Delsarte–Yudin bounds for 106 particles on the sphere S⁶ with the logarithmic repulsion −ln r

N = 106 classical particles lie on the unit sphere in ℝ⁷, and r is the chord between two. The energy E sums −ln r over all 5565 pairs, and E₀ is its minimum.

Bounds are rounded outwards (lower ones down, upper ones up). Gaps come from the printed bounds, and shares of the gap are rounded so that they add up.

With t = x·y = 1 − r²/2, a pair has f(t) = −½ ln(2 − 2t). The zonal polynomials of S⁶ are P₁ = t, P₂ = (7t² − 1)/6, P₃ = (3t³ − t)/2, P₄ = (33t⁴ − 18t² + 1)/16, P₅ = (143t⁵ − 110t³ + 15t)/48, P₆ = (143t⁶ − 143t⁴ + 33t² − 1)/32, … By the addition theorem, each structure factor S_k = 1 + (1/53) Σ_pairs P_k(t) is a sum of squares. For h = Σ c_k P_k,
E = 5618 c₀ − 53 h(1) + Σ_pairs (f − h) + 53 Σ_(k≥1) c_k S_k,
so E₀ ≥ 5618 c₀ − 53 h(1) if h ≤ f and c₁, c₂, … ≥ 0.

Where should h touch f? The uniform moments are ⟨t^j⟩ = 0, 1/7, 0, 1/21, 0, 5/231, … If S₁ to S_m vanished, a particle's 105 partners would have Σ t^j = 106⟨t^j⟩ − 1 = −1, 99/7, −1, 85/21, −1, 299/231, … up to j = m. Rule m, the Gauss or Radau quadrature for these sums, puts w partners at each root t of a polynomial. As f's derivatives are nonnegative, its Hermite interpolant there is an h ≤ f. Each has c_k ≥ 0, and proves E₀ ≥ 53 Σ w f. The last column is the rule's own 1 + Σ w P_(m+1)(t), which no real configuration can make negative. All entries are calculated from the unrounded t and w.
m | polynomial | t (w) | f(t) | lower bound | S_(m+1)
1 | 105t + 1 | −0.010 (105) | −0.3513 | −1956 | −16
2 | (t + 1)(182t − 23) | −1 (12.67), 0.126 (92.33) | −0.6931, −0.2790 | −1830.9 | −17
3 | 343t² + 21t − 46 | −0.398 (49.49), 0.337 (55.51) | −0.5141, −0.1412 | −1763.9 | −4.3
4 | (t + 1)(207t² − 25t − 23) | −1 (2.57), −0.278 (58.02), 0.399 (44.41) | −0.6931, −0.4694, −0.09187 | −1754.12 | −3.6
5 | 213t³ + 63t² − 57t − 7 | −0.635 (15.94), −0.114 (55.1), 0.454 (33.96) | −0.5925, −0.4005, −0.04428 | −1749.940 | 0.23
At m = 6 the rule needs w = −0.26 at t = −1. Rule 5 has S₇ = 3.2, S₈ = 1.9, S₉ = −0.76, S₁₀ = 0.63, S₁₁ = 1.6.

For an explicit h of degree 5, round the nodes to −0.65, −0.65, −0.1, −0.1, 0.45, 0.45 (doubled where h is tangent). Calculated unrounded and shown to 7 decimals, f's divided differences are
order 0: −0.5969612, −0.5969612, −0.3942287, −0.3942287, −0.0476551, −0.0476551
order 1: 0.3030303, 0.3686046, 0.4545455, 0.6301338, 0.9090909
order 2: 0.1192261, 0.156256, 0.3192515, 0.5071947
order 3: 0.0673272, 0.1481777, 0.3417149
order 4: 0.0735005, 0.1759429
order 5: 0.0931294
h = −0.5969612 + 0.3030303(t + 0.65) + 0.1192261(t + 0.65)² + 0.0673272(t + 0.65)²(t + 0.1) + 0.0735005(t + 0.65)²(t + 0.1)² + 0.0931294(t + 0.65)²(t + 0.1)²(t − 0.45)
= −0.3466405 + 0.4986962t + 0.2444419t² + 0.1792077t³ + 0.1712864t⁴ + 0.0931294t⁵
= −0.3035637 + 0.5725426 P₁ + 0.2896036 P₂ + 0.1672305 P₃ + 0.083048 P₄ + 0.0312602 P₅.
Here f − h = (t + 0.65)²(t + 0.1)²(t − 0.45)² f⁽⁶⁾(ξ)/720 ≥ 0, h(1) = 0.8401212 and E₀ ≥ −1749.95.

Rule 5 violates S₉ ≥ 0. Linear programs go further, with h ≤ f proved in interval arithmetic.
degree | k > 5 held at S_k ≈ 0 | nearest shells t (w) with w ≥ 0.01, uncertified | lower bound | next S_k ≤ −0.002 (k ≤ 20) | seconds
9 | 9 | −0.446 (13.94), −0.077 (49.84), 0.459 (32.71) | −1749.739 | – | 0.08

The best of 350 numerical descents has, numerically, 36 kinds of site, with t from −0.889 to 0.641. Its verified energy gives −1749.739 ≤ E₀ ≤ −1749.023. Random positions average −1677.74, so the correlation energy (the amount that the upper bound saves) is 71.28. Relative to the correlation energy, the gap is 290% at degree 1, 115% at 2, 21% at 3, 7.2% at 4, 1.3% at 5 and 1.0% at 9.

Of the remaining gap of 0.716, Σ (f − h) supplies 64.5% (all shares are uncertified, and from unrounded values). Here the trial's pairs are assigned to the relaxed optimum's nearest shell in t:
r | partners, relaxed | partners, trial | share of gap
1.040 | 32.7 | 33.51 | 48.5%
1.468 | 49.8 | 47.75 | 10.6%
1.701 | 13.9 | 13.94 | 1.1%
1.843 | 8.51 | 9.79 | 4.3%
The S_k supply 35.5%. Forbidding P_k at degree 9 adds the last column to the relative gap. A 0 means zero within the solvers' tolerance.
k | c_k | relaxed S_k | trial S_k | share of gap | loss
1 | 0.572 | 0 | 0 | 0% | 1800%
2 | 0.290 | 0 | 0.00016 | 0.3% | 253%
3 | 0.167 | 0 | 0.0013 | 1.7% | 93%
4 | 0.0826 | 0 | 0.0095 | 5.8% | 18%
5 | 0.0304 | 0 | 0.063 | 14.2% | 5.1%
6 | 0 | 0.53 | 0.90 | 0% | 0
7 | 0 | 2.7 | 2.4 | 0% | 0
8 | 0 | 1.8 | 1.3 | 0% | 0
9 | 0.00559 | 0 | 0.32 | 13.5% | 0.28%

No slack term can exceed the gap, so a ground state has every r ≥ 0.22 (by interval bounds on the last f − h; the trial's least is 0.847) and S₁ ≤ 0.716/(53c₁) ≤ 0.024, or |Σx| ≤ 1.6.